The ground-state spin of V₁₄ as a heptagonal prism

All 14 sites are V⁴⁺ (s = 1/2). H = Σ J Sᵢ·Sⱼ over 21 bonds (model values, cm⁻¹):
J = 20 on the path 1–2–…–7, the path 8–9–…–14, 1–7, 1–8, 2–9, 3–10, 4–11, 5–12, 6–13, 7–14, 8–14
Without diagonalizing, which total spin from 0 to 7 has the least energy E(S)? M is the total Sᶻ.

Bounds are rounded outwards (lower ones down, upper ones up) unless marked “about”. Differences and the percentage come from the printed bounds.

Lieb–Mattis fails on the loop 1–2–3–4–5–6–7–1, with its 7 antiferromagnetic bonds. A best collinear state turns 2, 4, 6, 7, 8, 10, 12 down and frustrates 6–7, 13–14, for an energy −105 + 2×10 = −85 and |M| = 0. A matrix-product state certifies E(0) ≤ −160.7. Any sector with a lower bound above that is out.

Split H − 40M into solvable pieces and their symmetry images, whose minima add up to a lower bound. S(A) sums the spins on the sites A, and a ⊗ b → c gives the sizes of two spins and of their sum. M′ is a piece's own M:
  10 S₁·S₂ − 10M′ is least at 1/2 ⊗ 1/2 → 0: 10×(−0.75) − 10×0 = −7.5 [14 images]
  10 S(1,9)·S(2,8) − 10M′ is least at 1 ⊗ 1 → 0: 10×(−2) − 10×0 = −20 [7 images]
Bonds in several pieces get their full J: 2×10 = 20 on 1–2, 1–8 (and bonds equivalent by symmetry). The pieces' fields total 4×10 = 40 on every site. The sum is −14×7.5 − 7×20 = −245, so at M = S, E(S) ≥ −245 + 40S. That reaches −160.7 at S ≈ 2.11, and excludes S ≥ 3.

A moment bound minimizes ⟨H⟩ requiring only ⟨O†O⟩ ≥ 0 for spin polynomials O of a given degree (at degree 3, scalars and vectors on connected sites), and that S² acts as S(S+1) in the moments used. Optimality adds two facts about a sector's lowest state: ⟨[H, Sᵢ·Sⱼ×Sₖ]⟩ = 0, and ⟨[O, [H, O]]⟩ ≥ 0 for O = Σ c Sᵢ·Sⱼ. Certified bounds on E(S) (costs are for S = 0), with a dash where one wasn't run:
S | multiplets | degree 1 (7 moments, <0.1 s) ≥ | degree 2 (145, 0.2 s) ≥ | + optimality (145, 0.3 s) ≥ | + degree 3 (439, 0.8 s) ≥ | trial ≤
0 | 429 | −294.21 | −161.99 | −161.58 | −160.86 | −160.70
1 | 1001 | −285.92 | −153.25 | −152.22 | −150.50 | −145.23
2 | 1001 | −269.34 | −133.52 | – | – | –
The spins not listed are already excluded.

Degree 1 removes none; degree 2 removes S = 1 and 2. E(0) is enclosed to 0.16 cm⁻¹ (0.10% of 160.7). So the ground state has S = 0, as the collinear state suggests. The lowest level of another spin lies between −150.5 + 160.7 = 10.2 and −145.23 + 160.86 = 15.63 cm⁻¹ higher. In H − hM, no higher spin crosses before h = 10.2 cm⁻¹, about 11 T at g = 2 (0.9337 cm⁻¹ per tesla).

Uncertified, symmetrized ⟨Sᵢ·Sⱼ⟩ at S = 0 in the last relaxation (trial state in brackets), for one bond of each symmetry class: −0.34 (−0.34) on 1–2, −0.47 (−0.48) on 1–8.